Ground-state bootstrap of two coupled Kerr oscillators with one-photon driving

Bosonic modes a and b have, with no cut-off on the number of quanta,
  H = a†²a² − 3a†a + 2(a† + a) + b†²b² − 3b†b + 2(b† + b) + (a†b† + ab).
Bound its lowest eigenvalue E₀ on both sides.

Bounds, including derived ones, are rounded outwards (lower ones down, upper ones up). Widths and growth factors come from the printed numbers, and keep two significant digits.

Means are taken in a ground state, averaged over (a, b) → (b, a) and complex conjugation, so they are real. The equations of motion are
  [a, H] = 2a†a² − 3a + b† + 2
  [b, H] = 2b†b² + a† − 3b + 2
Stationarity, ⟨[O, H]⟩ = 0, gives
  O = a: 2⟨a†a²⟩ − 3⟨a⟩ + ⟨b⟩ + 2 = 0
  O = a²: 4⟨a†a³⟩ − 4⟨a²⟩ + 2⟨b†a⟩ + 4⟨a⟩ = 0
  O = ab: 2⟨a†a²b⟩ + 2⟨b†ab²⟩ + ⟨a†a⟩ − 6⟨ab⟩ + ⟨b†b⟩ + 2⟨a⟩ + 2⟨b⟩ + 1 = 0
  O = b: 2⟨b†b²⟩ + ⟨a⟩ − 3⟨b⟩ + 2 = 0
No operator lowers the ground energy, so ⟨O†[H, O]⟩ ≥ 0:
  O = a: −2⟨a†²a²⟩ + 3⟨a†a⟩ − ⟨ab⟩ − 2⟨a⟩ ≥ 0
  O = a†: 2⟨a†²a²⟩ + ⟨a†a⟩ + ⟨ab⟩ + 2⟨a⟩ − 3 ≥ 0
  O = a†a: −⟨ab⟩ − 2⟨a⟩ ≥ 0
  O = a†b: 2⟨a†²b†a²b⟩ − 2⟨a†b†²ab²⟩ − ⟨a†a²b⟩ + 4⟨a†b†ab⟩ + ⟨b†ab²⟩ − 2⟨b†²b²⟩ − 2⟨a†ab⟩ + 2⟨b†ab⟩ − 2⟨ab⟩ − 2⟨b⟩ ≥ 0

For a short certificate, H equals −16.4 + v†Gv, where the positive pivots of G's Gaussian elimination show that it is a sum of squares:
  v = (b†b, a†a, b, a, b†, a†, 1), G = [1, 0, −0.3756, 0.3193, 0.3756, −0.3193, −2.515; 0, 1, 0.3193, −0.3756, −0.3193, 0.3756, −2.515; −0.3756, 0.3193, 0.557, 0.0293, 0, 0.5, 1.011; 0.3193, −0.3756, 0.0293, 0.557, 0.5, 0, 1.011; 0.3756, −0.3193, 0, 0.5, 0.473, −0.0293, 0.6134; −0.3193, 0.3756, 0.5, 0, −0.0293, 0.473, 0.6134; −2.515, −2.515, 1.011, 1.011, 0.6134, 0.6134, 15.454], pivots ≈ 1.0, 1.0, 0.31, 0.083, 0.0096, 0.0085, 0.20
So E₀ ≥ −16.4.

By themselves, squares O†O with O above degree 2 add nothing, since their leading terms can't cancel. They count in the rows that impose both ⟨O†O⟩ ≥ 0 and ⟨O†[H, O]⟩ ≥ 0. The table has the least and greatest ⟨H⟩ that the constraints allow, for all O up to a degree, from exactly checked semidefinite duals. The width between them is relative to 2.73, the best upper bound's gain over the best coherent state, whose energy is about −12.

constraints | free moments | lower | upper | width | seconds
squares only | 21 | −14.91 | none | — | 0.04
both, degree 2 | 29 | −14.85 | −9.97 | 1.8 | 0.1
both, degree 3 | 66 | −14.741 | −14.09 | 0.24 | 0.6
both, degree 4 | 123 | −14.7301988 | −14.632 | 0.036 | 5
both, degree 5 | 204 | −14.73019492 | −14.73019490 | 7.3×10⁻⁹ | 52

A trial state with 30 oscillator states a mode gives E₀ ≤ −14.73019491. With constraints left out at degree 4, each bound's distance from the opposite end of the best interval, [−14.73019492, −14.73019491], grows by the factor in brackets:

restriction | lower | upper
O above degree 2 only annihilates | −14.773 (×11000) | −10.76 (×40)
O above degree 2 has at most one creation operator | −14.742 (×3000) | −13.45 (×13)
no O above degree 2 mixes modes | −14.746 (×4100) | −13.57 (×12)
⟨O†[H, O]⟩ ≥ 0 only to degree 3, stationarity kept | −14.730234 (×10) | −14.42 (×3.2)
⟨O†O⟩ only to degree 3 | −14.7314 (×310) | −14.49 (×2.4)

With ⟨H⟩ at most the trial state's energy, the constraints bound other means, beside uncertified values.

mean of | certified at degree 4 | an optimum with squares only
a†a | [2.33277, 2.33283] | 2.38
a†²a² | [3.68184, 3.68198] | 3.84
a† + a | [−2.08071, −2.08066] | −1.97
a†² + a² | [0.50237, 0.50250] | 0.046
a†b + b†a | [3.73343, 3.73356] | 3.71
a†b† + ab | [0.22542, 0.22562] | −0.41
a†b†ab | [5.31858, 5.31882] | 5.61

The best coherent state, rounded to a = −1 + i and b = −1 + i, gives E₀ ≤ −12.000. On the Fock states |1, 3⟩, |2, 2⟩, |2, 3⟩, |3, 1⟩, |3, 2⟩,
  H = [−6, 0, 2√2, 0, 0; 0, −8, 2√3, 0, 2√3; 2√2, 2√3, −7, 0, 0; 0, 0, 0, −6, 2√2; 0, 2√3, 0, 2√2, −7],
and the vector (0.29, 1, −0.72, 0.29, −0.72) gives E₀ ≤ −12.9. The ratio ⟨a†²a²⟩/⟨a†a⟩² is in [0.6765, 0.6767], so the number distribution is narrower than Poisson's. The covariance of a†a and b†b is negative, in [−0.12352, −0.12299].